The spinless Salpeter equation for a particle of mass 0.5 in a sum of two powers

In the continuum in three dimensions (ħ = c = 1), H = √(p² + 0.25) + V(r), with V = r^(3/2) + r. Bound the lowest level E for ℓ = 0, 1 and 2. Gaps are relative to the kinetic energy, without the rest mass.

Bounds are rounded outwards (lower ones down, upper ones up). Gaps and other percentages come from the printed numbers.

Two local substitutes for the root give lower bounds. One is Herbst's inequality, which in the sector ℓ is |p| ≥ C/r with C = 2Γ(ℓ/2 + 1)²/Γ(ℓ/2 + ½)². It's applied after √(p² + 0.25) ≥ s|p| + 0.5√(1 − s²) for any s in [0, 1]. The other uses that the square root is operator monotone: for any φ(r), 0.25 + p² ≥ M = 0.25 + φ′ + (2ℓ + 2)φ/r − φ², so H ≥ V + √M if M ≥ 0. From above, the root lies below each tangent (0.25 + p² + μ²)/(2μ), which gives a Schrödinger operator, and Ritz's method can take it exactly in momentum space. All bounds are proved in interval arithmetic. Brackets show the gap to the best bound on the other side.

For ℓ = 0, where the kinetic energy is about 1.34 (uncertified):
- With C = 2/π and s = 0.93, V + 0.93C/r ≥ 2.032, with its minimum at r ≈ 0.53, and the mass adds about 0.184, so E ≥ 2.21 (74%).
- φ = 2.9r e^(−r) gives M = 0.25 + 8.7e^(−r) − 2.9r e^(−r) − 8.41r²e^(−2r) and E ≥ 2.81 (29%), tightest at r ≈ 0.45.
- φ = 1.6r e^(−r) + 1.09r/(1 + r²) gives M = 0.25 + 3.27/(1 + r²) + 4.8e^(−r) − 1.6r e^(−r) − 3.3681r²/(1 + r²)² − 3.488r²e^(−r)/(1 + r²) − 2.56r²e^(−2r) and E ≥ 2.87 (25%), tightest at r ≈ 0.46.
- The best φ solves a Klein–Gordon problem: a validated node count shows 0.25 + p² ≥ max(3.02 − V, 0)², so E ≥ 3.02 (14%).
- The nonrelativistic tangent μ = 0.5 adds 0.5 to the level of p² + V, at most 3.902, so E ≤ 4.41 (104%).
- The tangent μ = 1.9 adds about 1.016 to the level of p²/3.8 + V, at most 2.333, so E ≤ 3.35 (25%).
- The radial function e^(−2.1r) has ⟨V⟩ ≈ 1.390 and ⟨p²⟩ = 4.41, so Jensen's inequality would put its kinetic term below 2.159. Its momentum density, ∝ p²/(p² + 4.41)⁴, gives about 1.874, so E ≤ 3.27 (19%).
- Polynomials of 4, 6 and 8 terms times e^(−3r) give E ≤ 3.2033, 3.2020 and 3.2020 (1.8 s).
So 3.02 ≤ E ≤ 3.2020, a gap of 14%. The last Ritz step gained under 0.1% of that.

For ℓ = 1, where the kinetic energy is about 1.96 (uncertified):
- With C = π/2 and s = 0.97, V + 0.97C/r ≥ 3.42, with its minimum at r ≈ 0.81, and the mass adds about 0.122, so E ≥ 3.54 (40%).
- φ = 6/(2 + r) gives M = 0.25 + 24/(r(2 + r)) − 42/(2 + r)² and E ≥ 3.86 (24%), tightest at r ≈ 0.88.
- φ = 6.4/(2 + r) − 28r e^(−5r) gives M = 0.25 + 25.6/(r(2 + r)) − 47.36/(2 + r)² − 140e^(−5r) + 140r e^(−5r) + 358.4r e^(−5r)/(2 + r) − 784r²e^(−10r) and E ≥ 4.07 (13%), tightest at r ≈ 0.25 and 0.98.
- The best φ gives E ≥ 4.239 (4.7%).
- The nonrelativistic tangent μ = 0.5 adds 0.5 to the level of p² + V, at most 5.9044, so E ≤ 6.405 (111%).
- The tangent μ = 2.5 adds 1.3 to the level of p²/5 + V, at most 3.1622, so E ≤ 4.463 (11%).
- The radial function r e^(−2.7r) has ⟨V⟩ ≈ 1.8818 and ⟨p²⟩ = 7.29, so Jensen's inequality would put its kinetic term below 2.7460. Its momentum density, ∝ p⁴/(p² + 7.29)⁶, gives about 2.5057, so E ≤ 4.388 (7.6%).
- Polynomials of 4, 6 and 8 terms times r e^(−4r) give E ≤ 4.33189, 4.33151 and 4.33149 (1.4 s).
So 4.239 ≤ E ≤ 4.33149, a gap of 4.7%. The last Ritz step gained under 0.1% of that.

For ℓ = 2, where the kinetic energy is about 2.48 (uncertified):
- With C = 8/π and s = 0.99, V + 0.99C/r ≥ 4.52, with its minimum at r ≈ 1.0, and the mass adds about 0.071, so E ≥ 4.59 (28%).
- φ = 5r/(1 + r²) gives M = 0.25 + 35/(1 + r²) − 35r²/(1 + r²)² and E ≥ 4.97 (12%), tightest at r ≈ 1.1.
- φ = 4r/(1 + r²) + 2.6r/(4 + r²) gives M = 0.25 + 28/(1 + r²) + 18.2/(4 + r²) − 24r²/(1 + r²)² − 20.8r²/((1 + r²)(4 + r²)) − 11.96r²/(4 + r²)² and E ≥ 5.03 (9.8%), tightest at r ≈ 1.1.
- The best φ gives E ≥ 5.221 (2.1%).
- The nonrelativistic tangent μ = 0.5 adds 0.5 to the level of p² + V, at most 7.7427, so E ≤ 8.243 (122%).
- The tangent μ = 3 adds about 1.5417 to the level of p²/6 + V, at most 3.8506, so E ≤ 5.393 (6.9%).
- The radial function r² e^(−3.2r) has ⟨V⟩ ≈ 2.2977 and ⟨p²⟩ = 10.24, so Jensen's inequality would put its kinetic term below 3.2389. Its momentum density, ∝ p⁶/(p² + 10.24)⁸, gives about 3.0279, so E ≤ 5.326 (4.2%).
- Polynomials of 4, 6 and 8 terms times r² e^(−5r) give E ≤ 5.27445, 5.27426 and 5.27425 (1.3 s).
So 5.221 ≤ E ≤ 5.27425, a gap of 2.1%. The last Ritz step gained under 0.1% of that.

The step from ℓ = 0 to ℓ = 1 is therefore between 1.03 and 1.32.